Which solvable potential comes closest to the Cornell potential for charmonium?

In the continuum in three dimensions, H = −0.625∇² + V(r), in GeV and GeV⁻¹, for two quarks of mass 1.6, with V(r) = −0.4/r + 0.15r. With n radial nodes, bound the levels (n = 1, ℓ = 2), (n = 0, ℓ = 4), (n = 0, ℓ = 6) and (n = 2, ℓ = 3) by pointwise comparison with solvable potentials. Errors, in brackets, are relative to the kinetic energy.

Bounds are rounded outwards (lower ones down, upper ones up). Errors and the gap come from the printed numbers.

Let U be V plus the centrifugal term. If U − W ≥ c everywhere, min–max puts each level above c plus W's level, and U − W ≤ c puts it below. Each c is proved in interval arithmetic, for rounded parameters. Only some of the forms tried are listed. On each side the last is the best, leaving aside any that barely improves on a simpler one. Errors are measured from the middle of the node count's interval.

For n = 1, ℓ = 2, U = −0.4/r + 0.15r + 3.75/r², and a validated node count gives 1.27510 < E < 1.27511, with a kinetic energy near 0.482.
- The Coulomb form, W = 0.625[s(s − 1)/r² − b/r], has the level 0.625[−b²/(2n + 2s)²]. With s = 3 and b = 6.49: W = 3.75/r² − 4.05625/r and U − W ≥ 1.4811, tightest at r ≈ 4.9. Adding 0.625[−(6.49/8)²] ≈ −0.4113 gives E ≥ 1.069 (43%).
- The Pöschl–Teller form, W = 0.625[α²s(s − 1)/sinh²(αr) − α²b(b + 1) sech²(αr)], has the level 0.625[−α²(b − s − 2n)²] if b > s + 2n. With α = 0.11, s = 2.7 and b = 15.3: W = 0.034711875/sinh²(0.11r) − 1.886011875 sech²(0.11r) and U − W ≥ 2.11706, tightest at r ≈ 2.5 and 7.4. Adding 0.625[−(0.11·10.6)²] ≈ −0.84972 gives E ≥ 1.2673 (1.6%).
- From below, the search found no gain from moving s away from 3 in the Coulomb form.
- The oscillator form, W = 0.625[s(s − 1)/r² + b²r²], has the level 0.625[b(4n + 2s + 1)]. With s = 3 and b = 0.144: W = 3.75/r² + 0.01296r² and U − W ≤ 0.3674, tightest at r ≈ 6.2. Adding 0.625[0.144·11] ≈ 0.9900 gives E ≤ 1.358 (17%).
- The trigonometric Rosen–Morse form, W = 0.625[s(s − 1)α²/sin²(αr) − bα cot(αr)], has the level 0.625[−b²/(2n + 2s)² + α²(n + s)²] inside a wall at π/α. With α = 0.2, s = 3.93 and b = 5.84: W = 0.2878725/sin²(0.2r) − 0.73 cot(0.2r) and U − W ≤ 0.9009, tightest at r ≈ 2.7 and 7.6. Adding 0.625[0.986² − (5.84/9.86)²] ≈ 0.3884 gives E ≤ 1.290 (3.1%).
- From above, the search found no gain from moving s away from 3 in the oscillator form.
The gap is 4.7%. This is how far the two best curves lie from U:
r | 1.8 | 2.9 | 6.4 | 8 | 9.6
probability inside r | 2% | 16% | 49% | 85% | 98%
Pöschl–Teller, below | 0.0282 | 0.0025 | 0.0038 | 0.0015 | 0.0266
trigonometric Rosen–Morse, above | 0.0760 | 0.0022 | 0.0070 | 0.0017 | 0.0537

For n = 0, ℓ = 4, U = −0.4/r + 0.15r + 12.5/r², and a validated node count gives 1.32962 < E < 1.32963, with a kinetic energy near 0.490.
- Coulomb, with s = 5 and b = 8.61: W = 12.5/r² − 5.38125/r and U − W ≥ 1.7288, tightest at r ≈ 5.7. Adding 0.625[−(8.61/10)²] ≈ −0.4633 gives E ≥ 1.265 (13%).
- Pöschl–Teller, with α = 0.091, s = 4.63 and b = 19.6: W = 0.0869862118125/sinh²(0.091r) − 2.08971035 sech²(0.091r) and U − W ≥ 2.48774, tightest at r ≈ 4.5. Adding 0.625[−(0.091·14.97)²] ≈ −1.15986 gives E ≥ 1.3278 (0.37%).
- Oscillator, with s = 5 and b = 0.144: W = 12.5/r² + 0.01296r² and U − W ≤ 0.3674, tightest at r ≈ 6.2. Adding 0.625[0.144·11] ≈ 0.9900 gives E ≤ 1.358 (5.8%).
- Trigonometric Rosen–Morse, with α = 0.16, s = 6.36 and b = 9.54: W = 0.5454336/sin²(0.16r) − 0.954 cot(0.16r) and U − W ≤ 1.03692, tightest at r ≈ 4.7 and 7.6. Adding 0.625[1.0176² − (9.54/12.72)²] ≈ 0.29563 gives E ≤ 1.3326 (0.61%).

For n = 0, ℓ = 6, U = −0.4/r + 0.15r + 26.25/r², and a validated node count gives 1.67251 < E < 1.67252, with a kinetic energy near 0.594.
- Coulomb, with s = 7 and b = 13.5: W = 26.25/r² − 8.4375/r and U − W ≥ 2.196, tightest at r ≈ 7.3. Adding 0.625[−(13.5/14)²] ≈ −0.5812 gives E ≥ 1.614 (9.9%).
- Pöschl–Teller, with α = 0.071, s = 6.52 and b = 28.4: W = 0.113392254/sinh²(0.071r) − 2.63064585 sech²(0.071r) and U − W ≥ 3.17971, tightest at r ≈ 6.0. Adding 0.625[−(0.071·21.88)²] ≈ −1.508313 gives E ≥ 1.6713 (0.20%).
- Oscillator, with s = 7 and b = 0.127: W = 26.25/r² + 0.010080625r² and U − W ≤ 0.5055, tightest at r ≈ 7.8. Adding 0.625[0.127·15] ≈ 1.1906 gives E ≤ 1.697 (4.1%).
- Trigonometric Rosen–Morse, with α = 0.13, s = 8.8 and b = 14.2: W = 0.72501/sin²(0.13r) − 1.15375 cot(0.13r) and U − W ≤ 1.26334, tightest at r ≈ 9.1. Adding 0.625[1.144² − (14.2/17.6)²] ≈ 0.41111 gives E ≤ 1.6745 (0.33%).

For n = 2, ℓ = 3, U = −0.4/r + 0.15r + 7.5/r², and a validated node count gives 1.7473 < E < 1.7474, with a kinetic energy near 0.626.
- Coulomb, with s = 4 and b = 11: W = 7.5/r² − 6.875/r and U − W ≥ 1.971, tightest at r ≈ 6.6. Adding 0.625[−(11/12)²] ≈ −0.5252 gives E ≥ 1.445 (48%).
- Pöschl–Teller, with α = 0.083, s = 3.66 and b = 23.5: W = 0.04191784275/sinh²(0.083r) − 2.47896359375 sech²(0.083r) and U − W ≥ 2.8174, tightest at r ≈ 9.9. Adding 0.625[−(0.083·15.84)²] ≈ −1.0803 gives E ≥ 1.737 (1.7%).
- Oscillator, with s = 4 and b = 0.122: W = 7.5/r² + 0.0093025r² and U − W ≤ 0.5561, tightest at r ≈ 8.4. Adding 0.625[0.122·17] ≈ 1.2963 gives E ≤ 1.853 (17%).
- Trigonometric Rosen–Morse, with α = 0.16, s = 5.23 and b = 8.67: W = 0.3539664/sin²(0.16r) − 0.867 cot(0.16r) and U − W ≤ 1.1559, tightest at r ≈ 3.1 and 9.8. Adding 0.625[1.1568² − (8.67/14.46)²] ≈ 0.6117 gives E ≤ 1.768 (3.3%).

By these comparisons, the step from (n = 1, ℓ = 2) up to (n = 0, ℓ = 4) is between 0.037 and 0.066, which proves their order.